Delsarte–Yudin and Cohn–Woo three-point bounds for 9 particles on the sphere S² with the Riesz repulsion 1/r²

N = 9 classical particles lie on the unit sphere in ℝ³, and r is the chord between two. The energy E sums 1/r² over all 36 pairs, and E₀ is its minimum.

Bounds are rounded outwards (lower ones down, upper ones up) after allowing for numerical error, which can move even a round value. The percentages that pairs and triples leave or close come from the printed bounds.

With t = x·y = 1 − r²/2, a pair has f(t) = 1/(2 − 2t). The zonal polynomials of S² are P₁ = t, P₂ = (3t² − 1)/2, P₃ = (5t³ − 3t)/2, P₄ = (35t⁴ − 30t² + 3)/8, … By the addition theorem, each structure factor S_k = 1 + (2/9) Σ_pairs P_k(t) is a sum of squares. For h = Σ c_k P_k,
E = 40.5 c₀ − 4.5 h(1) + Σ_pairs (f − h) + 4.5 Σ_(k≥1) c_k S_k,
so E₀ ≥ 40.5 c₀ − 4.5 h(1) if h ≤ f and c₁, c₂, … ≥ 0.

Where should h touch f? The uniform moments are ⟨t^j⟩ = 0, 1/3, 0, 1/5, … If S₁ to S_m vanished, a particle's 8 partners would have Σ t^j = 9⟨t^j⟩ − 1 = −1, 2, −1, 4/5, … up to j = m. Rule m, the Gauss or Radau quadrature for these sums, puts w partners at each root t of a polynomial. As f's derivatives are nonnegative, its Hermite interpolant there is an h ≤ f. Each has c_k ≥ 0, and proves E₀ ≥ 4.5 Σ w f. The last column is the rule's own 1 + Σ w P_(m+1)(t), which no real configuration can make negative. All entries are calculated from the unrounded t and w.
m | polynomial | t (w) | f(t) | lower bound | S_(m+1)
1 | 8t + 1 | −1/8 (8) | 0.4444 | 15.99 | −2.8
2 | (t + 1)(7t − 1) | −1 (1.88), 1/7 (6.13) | 0.2500, 0.5833 | 18.18 | −2.1
3 | 5t² + 2t − 1 | −0.690 (3.39), 0.290 (4.61) | 0.2959, 0.7041 | 19.124 | 0
The rule for m = 4 is the same. Rule 3 has S₅ = 3.8, S₆ = 1.2, S₇ = −0.71, S₈ = 1.0, S₉ = 0.57. Imposing S_k ≥ 0 up to k = 16 gives 19.1747.

For an explicit h of degree 3, round the nodes to −0.7, −0.7, 0.3, 0.3 (doubled where h is tangent). Calculated unrounded and shown to 4 decimals, f's divided differences are
order 0: 0.2941, 0.2941, 0.7143, 0.7143
order 1: 0.173, 0.4202, 1.0204
order 2: 0.2472, 0.6002
order 3: 0.3531
h = 0.2941 + 0.173(t + 0.7) + 0.2472(t + 0.7)² + 0.3531(t + 0.7)²(t − 0.3)
= 0.4844 + 0.5437t + 0.6355t² + 0.3531t³
= 0.6963 + 0.7556 P₁ + 0.4237 P₂ + 0.1412 P₃.
Here f − h = (t + 0.7)²(t − 0.3)² f⁽⁴⁾(ξ)/24 ≥ 0, h(1) = 2.0168 and E₀ ≥ 19.12.

Could real particles follow rule 3? Call its shells A, B. The polynomials ℓ_a = Σ ℓ_ak P_k that are 1 on shell a and 0 on the others are 0.2959 − 1.0206 P₁, 0.7041 + 1.0206 P₁. Sums of their products would be uniform averages, so a pair in shell c, at t, would carry 9 Σ ℓ_ak ℓ_bk P_k(t)/n_k − ℓ_a(1)δ_bc − ℓ_b(1)δ_ac triangles with the other sides a and b, where n_k = 1, 3 counts harmonics. The table uses the unrounded t and ℓ.
ab on c | Gram determinant | count
AA on A | −1.085 | 0.081
AB on A | 0.24 | 2.306
BB on A | 0.24 | 2.306
AA on B | 0.24 | 1.694
AB on B | 0.24 | 1.694
BB on B | 0.797 | 1.919
The count is positive, although a negative determinant forbids the triangle, for AA on A. About one particle, each of its B partners would see others at azimuthal cosines −0.845 (×1.694), 0.225 (×1.919), so (from the unrounded values) their structure factors on S¹ would start 0, 0, 0, 1.11, 4.35, −1.04, first negative at k = 6.

For three distinct particles x, y, z let u = x·y, v = x·z, p = y·z − uv and q = (1 − u²)(1 − v²). The zonal polynomials of the azimuths about x become Q₀ = 1, Q₁ = p, Q₂ = 2p² − q, Q₃ = 4p³ − 3pq, Q₄ = 8p⁴ − 8p²q + q², Q₅ = 16p⁵ − 20p³q + 5pq², … Averaged over triples, M_k[i, j] = 7⟨u^i v^j Q_k⟩ + ⟨u^(i+j) (1 − u²)^k⟩ is positive semidefinite, by the same addition theorem, and the Gram determinant requires q ≥ p². A semidefinite program adds this up to total degree D, and interval arithmetic verifies its bound.
D | moments | nearest shells t (w) with w > 0.06, uncertified | lower bound | seconds
6 | 22 | −0.74 (2.6), −0.42 (1), 0.3 (4.4) | no gain | 0.3
8 | 40 | −0.74 (2.6), −0.44 (0.9), −0.15 (0.2), 0.31 (4.3) | 19.1815 | 0.5
10 | 66 | −0.74 (2.3), −0.56 (1), 0.04 (1), 0.33 (3.6), 0.46 (0.1) | 19.2377 | 0.5
12 | 101 | …, −0.57 (0.8), −0.26 (0.3), 0.08 (0.9), 0.32 (3), 0.39 (0.7) | 19.25038 | 1.1
14 | 146 | …, −0.71 (1.8), −0.49 (0.6), 0.0002 (0.7), 0.25 (1.6), 0.36 (2.4) | 19.252175 | 20
16 | 203 | …, −0.5 (0.7), −0.08 (0.1), 0.03 (0.6), 0.25 (1.4), 0.36 (2.6) | 19.2528241 | 25

The best of 1000 numerical descents has, numerically, the point group D3h and 2 kinds of site (6 + 3). Its pairs lie at t = −0.748 (×6), −0.710 (×6), −1/2 (×3), 0.007 (×3), 0.245 (×6), 0.355 (×12), where f = 0.2860, 0.2925, 0.3333, 0.5036, 0.6620, 0.7750 (at the unrounded t). Its verified energy gives 19.2528241 ≤ E₀ ≤ 19.2528688. Pairs alone leave 0.41% of the upper bound. Triples close 0% of that at D = 6, 8.7% at D = 8, 80.6% at D = 10, 96.8% at D = 12, 99.1% at D = 14 and over 99.9% at D = 16, leaving 0.00023%.

At D = 10 the gain over pairs (uncertified) falls to 31% without q ≥ p², 30% without M₁, 27% without M₂ and 88% without M₄. It stays above 95% without any one of M₀, M₃ and M₅. At D = 16, no pair's slack can exceed the gap, so interval bounds on it show that a ground state has every r in [0.66, 0.69] or [1, 2].